Random isotopes in a harmonic Kekulé honeycomb lattice: the zero-point energy

Atoms of mass 1 on the infinite Kekulé honeycomb lattice (disjoint hexagons, joined by link bonds) have one displacement x each. A site has 2 hexagon bonds and 1 link bond. A bond costs ½K(x_i − x_j)², with K = 4 (hexagon) and 1 (link). Independently, with probability 1/4, each atom has its mass multiplied by 4.
Bound the quantum ground-state energy per atom, e, with ħ = 1.

Bounds and ranges, including those in percent, are rounded outwards (lower ends down, upper ends up). Gaps and other percentages come from the printed bounds.

Let ξ = 1 or 1/4 be the factor on an atom's inverse mass, so that ξ_k = ⟨ξᵏ⟩ = 13/16, 49/64, 193/256, 769/1024, 3073/4096. With D the force-constant matrix in mass-weighted coordinates, e = ½ tr √D per atom. This is 1.39235 to 1.39242 if every ξ = 1, and 0.69617 to 0.69621 if every ξ = 1/4. It is jointly concave in the ξ's and, as a trace norm, jointly convex in their square roots. By Jensen's inequality, the uniform crystal with ξ = 13/16 gives e ≤ 1.2552, and that with ξ = 49/64 = ⟨√ξ⟩² gives e ≥ 1.2183. The latter is also the energy of two pure domains, up to rounding.

At most μ₀ = 1 mode per atom can have ω > 0. The moments μ_k = tr Dᵏ per atom are sums over closed walks on the atoms. Staying has the weight 9/m, and stepping along a bond −K/m. Using one atom j times brings a factor ξ_j:
μ₁ = 9ξ₁ = 117/16
μ₂ = 81ξ₂ + 33ξ₁² = 21453/256
μ₃ = 729ξ₃ + 891ξ₁ξ₂ = 1130355/1024
μ₄ = 6561ξ₄ + 10692ξ₁ξ₃ + 5859ξ₂² + 1152ξ₁²ξ₂ = 63460251/4096
μ₅ = 59049ξ₅ + 120285ξ₁ξ₄ + 143370ξ₂ξ₃ + 25920ξ₁²ξ₃ + 25920ξ₁ξ₂² ≈ 225695.1

Now 2e sums ω over the modes, and μ_k sums ω²ᵏ. By Hölder's inequality, e ≤ ½√(μ₀μ₁) ≤ 1.3521 and e ≥ ½√(μ₁³/μ₂) ≥ 1.0800. Polynomials that are nonnegative for ω ≥ 0 and have no odd power beyond ω, summed over the modes, do better:
(ω − 1.5)²(ω − 3.5)²(ω² + 10ω + 30.25) = ω⁶ − 34.25ω⁴ + 576.4375ω² − 1312.5ω + 833.765625 ≥ 0, so 2625e ≤ 833.765625μ₀ + 576.4375μ₁ − 34.25μ₂ + μ₃, or e ≤ 1.2506.
ω(ω − 2)²(ω − 4)²(11ω³ + 132ω² + 556ω + 864) = 11ω⁸ − 456ω⁶ + 6576ω⁴ − 47360ω² + 55296ω ≥ 0, so 110592e ≥ 47360μ₁ − 6576μ₂ + 456μ₃ − 11μ₄, or e ≥ 1.1590.

Such polynomials with n double roots need the moments up to μ_2n, and the best roots are Gauss nodes. The moments are exact, from an expansion in the fluctuations of ξ with the listed number of terms.
n | μ_2n/μ_(2n−1) | terms | e ≥ | e ≤ | gap/upper bound | seconds from n − 1 to n
2 | 14.0 | 120 | 1.172 | 1.248 | 6.1% | 0.002
3 | 14.9 | 548 | 1.198 | 1.233 | 2.8% | 0.005
4 | 15.5 | 2308 | 1.2084 | 1.2270 | 1.5% | 0.008
5 | 15.8 | 9340 | 1.2142 | 1.2250 | 0.88% | 0.03
6 | 16.1 | 36812 | 1.2169 | 1.2240 | 0.58% | 0.1
8 | 16.4 | 546132 | 1.2202 | 1.2233 | 0.25% | 2
9 | 16.5 | 2079264 | 1.22083 | 1.22304 | 0.18% | 9
In all, 1.22083 ≤ e ≤ 1.22304.

The random mixture lies 0.2% to 0.4% above two pure domains, so zero-point motion strictly favours demixing. At other probabilities, with n = 8 or the domains for the lower bound:
probability | μ₁ | μ₂ | e ≥ | e ≤ | excess over domains
0.1 | 8.325 | 101.64 | 1.32304 | 1.32539 | 0.01% to 0.21%
0.5 | 5.625 | 55.921875 | 1.0465 | 1.0505 | 0.2% to 0.6%
0.75 | 3.9375 | 30.363 | 0.8707 | 0.8750 | 0.05% to 0.55%
0.9 | 2.925 | 16.141875 | 0.76578 (domains) | 0.76841 | at most 0.35%